The monomer–dimer gas on the prismatic pentagonal lattice with two types of bond

The infinite prismatic pentagonal lattice has sites A, B and C in each cell (r₁,r₂). With a bare letter meaning cell 0, the bonds of type 1 are the translates of A–B, A–B(−1,0), A–C(0,−1) and B–C; those of type 2 are the translates of C–C(1,0). Dimers cover bonds, no two sharing a site, with activity 2z on type 1 and z on type 2, where z = 2. Bound the pressure p = lim (ln Z)/N per site.

Bounds are rounded outwards (lower ones down, upper ones up). Gaps and percentages come from the printed numbers.

By Heilmann–Lieb the matching polynomial's roots are real, with squares x ≤ 4×5 = 20, as a path continues along bonds of total weight at most 5. So p is the mean of g(x) = ½ ln(1 + 2x), whose derivatives alternate in sign. By Godsil, ⟨xᵏ⟩ counts closed walks of length 2k on the tree of self-avoiding paths, each outward step weighted by its activity over z.

From A or B, the paths of 1, 2, … steps weigh 6, 24, 100, 420, 1636, and the closed walks of 2, 4, … steps 6, 6² + 3×2×4 = 60, 6³ + 2×6×24 + 3×2×4² + 100 = 700, then 8840 and 117196.
From C, the paths of 1, 2, … steps weigh 6, 26, 106, 426, 1642, and the closed walks of 2, 4, … steps 6, 6² + 2×2×4 + 2×5 = 62, 6³ + 2×6×26 + 2×2×4² + 2×5² + 106 = 748, then 9718 and 131796.
With two rings of 5 bonds per cell, of total weight 32, the mean first departs from that on the tree of all non-reversing paths at k = 5: 366508/3 − 10×32/3 = 366188/3.

For k = 0, 1, …, the moments mₖ = ⟨xᵏ⟩ begin 1, 6, 182/3, 716, 27398/3, 366188/3, 5048732/3, 71160968/3. The means of (20 − x)xᵏ begin 14, 178/3, 1492/3, 15562/3, 181772/3, 2275028/3.

A Gauss, Radau or Lobatto rule replaces the spectrum by a few weighted nodes with the same moments up to order K, fixing none, one or both ends of x's range as nodes. The others are the roots of a polynomial that is orthogonal under the weight which vanishes at those ends. The rule integrates a Hermite interpolant of g, whose remainder has one sign, so rules with a node at 0 give lower bounds and the others upper bounds.
K = 1: Lobatto gives (7/10) g(0) + (3/10) g(20), so p ≥ 0.557.
   Gauss gives g(6), so p ≤ 1.283.
K = 2: Radau gives (37/91) g(0) + (54/91) g(91/9), so p ≥ 0.906.
   Radau gives (294/331) g(89/21) + (37/331) g(20) ≈ 0.999 + 0.208, so p ≤ 1.207.
K = 3: Lobatto gives 0.3461 g(0) + 0.6093 g(746/89) + (277/6204) g(20) ≈ 0 + 0.8765 + 0.0829, so p ≥ 0.959.
   Gauss, from the roots of 111x² − 1584x + 2770, gives 0.6114 g(2.041) + 0.3886 g(12.23) ≈ 0.497 + 0.629, so p ≤ 1.126.
K = 4: Radau, from the roots of 1385x² − 25557x + 93133, gives 0.2557 g(0) + 0.47468 g(4.9977) + 0.2696 g(13.46) ≈ 0 + 0.5690 + 0.4488, so p ≥ 1.017.
   Radau, from the roots of 7745x² − 97007x + 135993, gives 0.5462 g(1.608) + 0.4354 g(10.92) + 0.01841 g(20) ≈ 0.3930 + 0.6811 + 0.0342, so p ≤ 1.109.
K = 5: Lobatto, from the roots of 135993x² − 2284228x + 7256995, gives 0.2322 g(0) + 0.4446 g(4.255) + 0.3159 g(12.54) + 0.007315 g(20) ≈ 0 + 0.5007 + 0.5151 + 0.0136, so p ≥ 1.029.
   Gauss, from the roots of 71443x³ − 1599198x² + 8812367x − 7009378, gives 0.4197 g(0.9533) + 0.3798 g(7.265) + 0.2005 g(14.17) ≈ 0.224 + 0.521 + 0.339, so p ≤ 1.084.

Gaps are relative to the last row's midpoint, p ≈ 1.06, and some odd K are skipped.
K | p ≥ | p ≤ | gap/p
6 | 1.045 | 1.078 | 3.1%
7 | 1.049 | 1.070 | 2.0%
8 | 1.055 | 1.068 | 1.2%
10 | 1.0585 | 1.0636 | 0.48%
12 | 1.0598 | 1.0620 | 0.21%
14 | 1.06039 | 1.06131 | 0.087%
These rules and 14 exact moments took 0.1 s. The Mayer series begins 6 − 182/3 + 2864/3 − 54796/3 ≈ −17365, with growing terms. At K = 8, knowing only x ≤ 40 gives p ≤ 1.069, and having no ceiling p ≤ 1.070, which multiply the gap by 1.1 and 1.2.

The covered share of the sites is ρ = ⟨zx/(1 + zx)⟩. Its derivatives in x alternate too, and the rules without the top node are Padé approximants. These are the first few.
ρ ≤ 6z/(1 + 6z) ≤ 0.9231
ρ ≥ 54z/(9 + 91z) ≥ 0.5654
ρ ≤ (666z + 2770z²)/(111 + 1584z + 2770z²) ≤ 0.8645
ρ ≥ (24930z + 207956z²)/(4155 + 76671z + 279399z²) ≥ 0.6914
ρ ≤ (1285974z + 15782938z² + 21028134z³)/(214329 + 4797594z + 26437101z² + 21028134z³) ≤ 0.8244
K = 14 gives 0.7750 ≤ ρ ≤ 0.7799. The Bethe approximation, which ignores rings, gives p ≈ 1.06203, and that lies 0.068% of p above the upper bound.